A wire network of eight cells at flux 2/5 per square

1 · 2 2 3
4 4 4 5 5
6 7 8 8 ·

Equal digits mark the unit squares of one cell, and thin wires follow the cells' outlines. With f = 2/5 flux quanta per square, bound the lowest eigenvalue λ of (−i d/ds − a)², where a is the vector potential along a wire and junctions are Kirchhoff. In a superconductor, λ sets the Little–Parks shift of Tc.

Bounds are rounded outwards (lower ones down, upper ones up). Percentages come from the printed bounds.

From the picture's lower left corner, the junctions are at A(4, 3), B(0, 2), C(1, 2), D(2, 2), E(3, 2), F(4, 2), G(5, 2), H(0, 1), I(1, 1), J(2, 1), K(3, 1), L(4, 1), M(1, 0), N(2, 0). A ring of length P whose flux is δ from an integer costs at least (2πδ/P)². Share out each wire's kinetic energy among rings:

cells enclosed | wires | P | flux | level | share | share×level ≥
1 | BC BC′ | 4 | 2/5 | π²/25 | 1/4 | 0.0986
2 | AD AF DE EF | 6 | 4/5 | π²/225 | 1/4 | 0.0109
3 | AF AG FG | 4 | 2/5 | π²/25 | 1/4 | 0.0986
5 | EF EK FG GL KL | 6 | 4/5 | π²/225 | 1/4 | 0.0109
6 | HI HM IM | 4 | 2/5 | π²/25 | 1/4 | 0.0986
7 | IJ IM JN MN | 4 | 2/5 | π²/25 | 1/4 | 0.0986
8 | JK JN KL LN | 6 | 4/5 | π²/225 | 1/4 | 0.0109
1, 4 | BC′ BH CD DE EK HI IJ JK | 10 | 8/5 | 4π²/625 | 1/4 | 0.0157
2, 5 | AD AF DE EK FG GL KL | 10 | 8/5 | 4π²/625 | 1/4 | 0.0157
2, 4, 6 | AD AF BC BH CD EF EK HM IJ IM JK | 14 | 12/5 | 4π²/1225 | 1/4 | 0.0080
6, 7, 8 | HI HM IJ JK KL LN MN | 10 | 8/5 | 4π²/625 | 1/4 | 0.0157
4, 5, 6, 7, 8 | BC BH CD DE EF FG GL HM LN MN | 14 | 18/5 | 4π²/1225 | 1/4 | 0.0080
2, 3, 4, 5, 7, 8 | AD AG BC BH CD GL HI IM LN MN | 16 | 22/5 | π²/400 | 1/4 | 0.0061

No wire's shares may exceed 1 in all, and each wire collects share×level from every ring through it. The phase θ is for later.

wire | cells beside it | ℓ | θ = 2πf∫x dy | share used | cost per probability
AD | 2 | 3 | −8π/5 | 1 | 0.0109 + 0.0157 + 0.0080 + 0.0061 = 0.0407
AF | 2, 3 | 1 | −16π/5 | 1 | 0.0109 + 0.0986 + 0.0157 + 0.0080 = 0.1332
AG | 3 | 2 | −4π | 1/2 | 0.0986 + 0.0061 = 0.1047
BC | 1, 4 | 1 | 0 | 1 | 0.0986 + 0.0080 + 0.0080 + 0.0061 = 0.1207
BC′ | 1 | 3 | −4π/5 | 1/2 | 0.0986 + 0.0157 = 0.1143
BH | 4 | 1 | 0 | 1 | 0.0157 + 0.0080 + 0.0080 + 0.0061 = 0.0378
CD | 4 | 1 | 0 | 1 | 0.0157 + 0.0080 + 0.0080 + 0.0061 = 0.0378
DE | 2, 4 | 1 | 0 | 1 | 0.0109 + 0.0157 + 0.0157 + 0.0080 = 0.0503
EF | 2, 5 | 1 | 0 | 1 | 0.0109 + 0.0109 + 0.0080 + 0.0080 = 0.0378
EK | 4, 5 | 1 | −12π/5 | 1 | 0.0109 + 0.0157 + 0.0157 + 0.0080 = 0.0503
FG | 3, 5 | 1 | 0 | 1 | 0.0986 + 0.0109 + 0.0157 + 0.0080 = 0.1332
GL | 5 | 2 | −4π | 1 | 0.0109 + 0.0157 + 0.0080 + 0.0061 = 0.0407
HI | 4, 6 | 1 | 0 | 1 | 0.0986 + 0.0157 + 0.0157 + 0.0061 = 0.1361
HM | 6 | 2 | 0 | 1 | 0.0986 + 0.0080 + 0.0157 + 0.0080 = 0.1303
IJ | 4, 7 | 1 | 0 | 1 | 0.0986 + 0.0157 + 0.0080 + 0.0157 = 0.1380
IM | 6, 7 | 1 | −4π/5 | 1 | 0.0986 + 0.0986 + 0.0080 + 0.0061 = 0.2113
JK | 4, 8 | 1 | 0 | 1 | 0.0109 + 0.0157 + 0.0080 + 0.0157 = 0.0503
JN | 7, 8 | 1 | −8π/5 | 1/2 | 0.0986 + 0.0109 = 0.1095
KL | 5, 8 | 1 | 0 | 1 | 0.0109 + 0.0109 + 0.0157 + 0.0157 = 0.0532
LN | 8 | 3 | −16π/5 | 1 | 0.0109 + 0.0157 + 0.0080 + 0.0061 = 0.0407
MN | 7 | 1 | 0 | 1 | 0.0986 + 0.0157 + 0.0080 + 0.0061 = 0.1284

The cheapest wire bounds the whole, so λ ≥ 0.0378, set by BH, CD and EF. From above, London's trial state has constant modulus. If its phase winds (0, 1, 0, 1, 1, 1, 0, 1) times around the cells, its loop currents 2πj obey Kirchhoff's equations, with lengths as resistances and winding − flux as the source:

4j₁ − j₄ = −2/5
6j₂ − j₃ − j₄ − j₅ = 1 − 4/5
−j₂ + 4j₃ − j₅ = −2/5
−j₁ − j₂ + 8j₄ − j₅ − j₆ − j₇ − j₈ = 1 − 6/5
−j₂ − j₃ − j₄ + 6j₅ − j₈ = 1 − 4/5
−j₄ + 4j₆ − j₇ = 1 − 2/5
−j₄ − j₆ + 4j₇ − j₈ = −2/5
−j₄ − j₅ − j₇ + 6j₈ = 1 − 4/5

Thus j ≈ (−0.1059, 0.0179, −0.0903, −0.0234, 0.0209, 0.1270, −0.0688, 0.0215), and Σj×(right side) ≈ 0.1989. Times 4π², over the total length 30, this gives λ ≤ 0.2618. The windings (0, 1, 0, 1, 1, 0, 1, 1) give the next-lowest value, 0.2832.

Solving on each wire gives an exact count. The levels below k² number Σ⌊kℓ/π⌋ plus the negative pivots of the Hermitian matrix with diagonal Σ cot kℓ and off-diagonals −Σexp(iθ)/sin kℓ.

Here every kℓ is below π, so only the pivots count.

k | pivots, A to N | count
0.4005 | 3.72, 5.11, 4.47, 3.33, 5.11, 3.62, 2.71, 4.07, 5.47, 5.88, 3.83, 0.839, 4.32, 0.0033 | 0
0.4006 | 3.72, 5.11, 4.47, 3.33, 5.11, 3.62, 2.71, 4.07, 5.47, 5.88, 3.83, 0.837, 4.32, −0.0053 | 1

The count gives 0.160400 ≤ λ ≤ 0.160481. The rings reach 24% of that upper bound, and London's exceeds it by 63%.

The three methods at this and other fields:

flux f | rings' bound, best shares | λ | London's bound | windings
1/12 | 0.0333 | 0.0839 to 0.0840 | 0.0925 | (0, 0, 0, 0, 0, 0, 0, 0)
1/6 | 0.0586 | 0.133 to 0.134 | 0.179 | (0, 0, 0, 1, 0, 0, 0, 0)
1/4 | 0.0625 | 0.186 to 0.187 | 0.220 | (0, 1, 0, 1, 0, 0, 0, 1)
1/3 | 0.0367 | 0.193 to 0.194 | 0.229 | (0, 1, 0, 1, 1, 0, 0, 1)
2/5 | 0.0398 | 0.160400 to 0.160481 | 0.262 | (0, 1, 0, 1, 1, 1, 0, 1)
5/12 | 0.0429 | 0.156 to 0.157 | 0.270 | (0, 1, 0, 1, 1, 1, 0, 1)
1/2 | 0.0888 | 0.162 to 0.163 | 0.327 | (0, 1, 0, 2, 1, 1, 0, 1)